Two proposed lower bounds for three attracting masses, 3, 7 and 7

In the 3D continuum (ħ = 1), three particles with masses 3, 7 and 7 have
H = p₁²/6 + p₂²/14 + p₃²/14 − 5/r₁₂ − 5/r₁₃ − 3/r₂₃.
E is the bottom of the spectrum at zero total momentum, with no exchange symmetry imposed.
Test these claims.
(a) With reduced masses 2.1, 2.1 and 7/2, no pair can lie below its own ground state, so E ≥ −105/4 − 105/4 − 63/4.
(b) Give the pairs 10/17, 10/17 and 14/17 of their own relative kinetic energy, which divides their ground states by those numbers: E ≥ −(105/4)/(10/17) − (105/4)/(10/17) − (63/4)/(14/17).

Final and intermediate bounds are rounded outwards (lower ones down, upper ones up), with their coefficients rounded in the safe direction. Gaps come from the printed bounds.

1. A trial state. Any state's mean energy bounds E from above. Put r₁₂ = x + y, r₁₃ = x + z, r₂₃ = y + z, with volume r₁₂r₁₃r₂₃ dx dy dz. For the weight exp(−αx − βy − γz), let Π = αβγ. In units of 1/Π³, the overlap (the integral of 1) is 2(α + β + γ)(αβ + αγ + βγ) − 4Π, and the integral of 1/r₁₂ is 2α²β² + (α + β + γ)Π. By parts, ψ = e^(−F) has ⟨p²⟩ = ⟨∇²F⟩/2. Take ψ = exp(−3r₁₂/2 − 3r₁₃/2 − 2r₂₃).
ψ² has (α, β, γ) = (6, 7, 7), Π = 294 and overlap 2·20·133 − 4·294 = 4144. 1/r₁₂ gives 2·42² + 5880 = 9408, 1/r₁₃ gives 2·42² + 5880 = 9408 and 1/r₂₃ gives 2·49² + 5880 = 10682.
Then p₁² gives (3/2)·9408 + (3/2)·9408 = 28224, p₂² gives (3/2)·9408 + 2·10682 = 35476 and p₃² gives (3/2)·9408 + 2·10682 = 35476. The kinetic energy is (1/6)·28224 + (1/14)·35476 + (1/14)·35476 = 9772 and the net attraction is 5·9408 + 5·9408 + 3·10682 = 126126.
Multiplying the exponents by λ gives ⟨H⟩ ≤ 2.359λ² − 30.43λ. At λ ≈ 6.450, E ≤ −30.43²/(4·2.359) ≤ −98.1.

2. A bound that holds. Each of these momenta is conjugate to its pair's separation, and is squared using p₁ + p₂ + p₃ = 0:
k₁₂ = 0.6p₁ − 0.4p₂, k₁₂² = 0.6p₁² + 0.4p₂² − 0.24p₃²
k₁₃ = 0.6p₁ − 0.4p₃, k₁₃² = 0.6p₁² − 0.24p₂² + 0.4p₃²
k₂₃ = p₂/2 − p₃/2, k₂₃² = −p₁²/4 + p₂²/2 + p₃²/2
The kinetic energy is at least 0.158k₁₂² + 0.158k₁₃² + 0.0922k₂₃², term by term:
p₁²: 0.6·0.158 + 0.6·0.158 − (1/4)·0.0922 ≤ 1/6
p₂²: 0.4·0.158 − 0.24·0.158 + (1/2)·0.0922 ≤ 1/14
p₃²: −0.24·0.158 + 0.4·0.158 + (1/2)·0.0922 ≤ 1/14
As ak² − g/r ≥ −g²/(4a), E ≥ −(2·25/0.158 + 9/0.0922)/4 ≥ −103.6.

3. The claims.
(a) comes to −68.3 (rounded down), and is false: the trial state lies at least 29.8 below it. At zero total momentum the pairs' kinetic energies add up to the total only with the weights (mᵢ + mⱼ)/17, which are 10/17, 10/17 and 14/17.
(b) comes to −108.4 (rounded down), and is sound. At zero total momentum the pairs' kinetic energies add up to the total with the weights (mᵢ + mⱼ)/17, which are 10/17, 10/17 and 14/17.

Result: −103.6 ≤ E ≤ −98.1. Relative to the trial state's total binding, 98.1, the gaps are 5.6% (shared kinetic energy) and 10.5% (claim (b)).